Four electrons on a sphere around a monopole

Four electrons move on a continuous sphere of radius R = 2 bohr, pierced evenly by three flux quanta (all Landau levels, no Zeeman term). In units of R and ħ²/mR², and with kinetic momenta π, H = Σ½πᵢ² + ΣV over six pairs, with V = 2/r along the chord r. E is the lowest level with S = 2, L = 0.

Bounds are rounded outwards (lower ones down, upper ones up). Gaps come from the printed numbers.

Shells l = 3/2, 5/2, 7/2, 9/2, … have energies 0.75, 3.25, 6.75, 11.25, … This symmetry first occurs in the configuration (3/2)⁴, and has 1, 2, 1, 1, 1, 2, 2, … multiplets at kinetic energies 3, 8, 10.5, 11.5, 13, 14, 15, … So r ≤ 2 gives E ≥ 3 + 6 × 1 = 9.

In Legendre polynomials 1/r = ΣPₖ and r = 4/3 − (4/5)P₁ − (4/21)P₂ − (4/45)P₃ − … By exchange symmetry and angular momentum J, that state and the first of some other symmetries have these numbers of pairs.
pair | J | ⟨1/r⟩ = ⟨P₀⟩ + ⟨P₁⟩ + … | ⟨r⟩ | S = 2, L = 0 | S = 0, L = 0 | S = 1, L = 1 | S = 1, L = 2
(3/2)², antisymmetric | 0 | 1 − 3/5 + 1/5 − 1/35 = 4/7 | 16/9 | 1 | 5/2 | 1/2 | 1
(3/2)², antisymmetric | 2 | 1 − 3/25 − 3/25 − 1/175 = 132/175 | 2288/1575 | 5 | 1/2 | 7/2 | 3
(3/2)², symmetric | 1 | 1 − 11/25 + 1/25 + 3/175 = 108/175 | 176/105 | 0 | 9/10 | 13/10 | 3/5
(3/2)², symmetric | 3 | 1 + 9/25 + 1/25 + 1/1225 = 1716/1225 | 2288/2205 | 0 | 21/10 | 7/10 | 7/5
For S = 2, L = 0, first order is 3 + 2 × (0.5714 + 3.7714), so E ≤ 11.686. Bazley's V ≥ Π(ΠV⁻¹Π)⁻¹Π, with Π projecting on this configuration, puts 1/⟨r⟩ for ⟨1/r⟩, giving 3 + 2 × (0.5625 + 3.4419) ≈ 11.009, but the untouched levels start at 8, so only that much is proved.

Projecting V + c on all products under a kinetic cut leaves the others above cut − 6c. For example 1/(V + 3) ≈ 0.214 − 0.0567P₁ − 0.0336P₂ − 0.0222P₃ − … Against Rayleigh–Ritz there, relative to the Coulomb shift 8.56:
cut | multiplets | c | lower | upper | gap | time
10.5 | 3 | 0 | 10.500 | 11.601 | 13% | 50 ms
15 | 8 | 0.5 | 11.511 | 11.576 | 0.76% | 0.14 s
22 | 20 | 1.7 | 11.544 | 11.565 | 0.25% | 0.49 s
30 | 46 | 3 | 11.5529 | 11.5617 | 0.10% | 3.5 s
At the last cut c = 0 would give 11.5476. Altogether 11.5529 ≤ E ≤ 11.5617. In the trial state's main configurations, the projected (and trial) state has weight 0.983 (0.982) in (3/2)⁴, 0.014 (0.014) in (3/2)²(5/2)² and 0.002 (0.002) in (3/2)²(5/2)(7/2), and its pairs average P₁ ≈ −0.222 (−0.222), P₂ ≈ −0.080 (−0.081) and P₃ ≈ 0.0004 (0.0002).

The same method encloses those other symmetries' lowest levels.
symmetry | first in | first order | lowest level | against E
S = 0, L = 0 | (3/2)⁴ | 3 + 2 × (1.4286 + 0.3771 + 0.5554 + 2.9417) ≈ 13.606 | [12.42, 12.61] | 0.8583 to 1.0571 above
S = 1, L = 1 | (3/2)⁴ | 3 + 2 × (0.2857 + 2.6400 + 0.8023 + 0.9806) ≈ 12.417 | [11.848, 11.920] | 0.2863 to 0.3671 above
S = 1, L = 2 | (3/2)⁴ | 3 + 2 × (0.5714 + 2.2629 + 0.3703 + 1.9611) ≈ 13.331 | [12.32, 12.45] | 0.7583 to 0.8971 above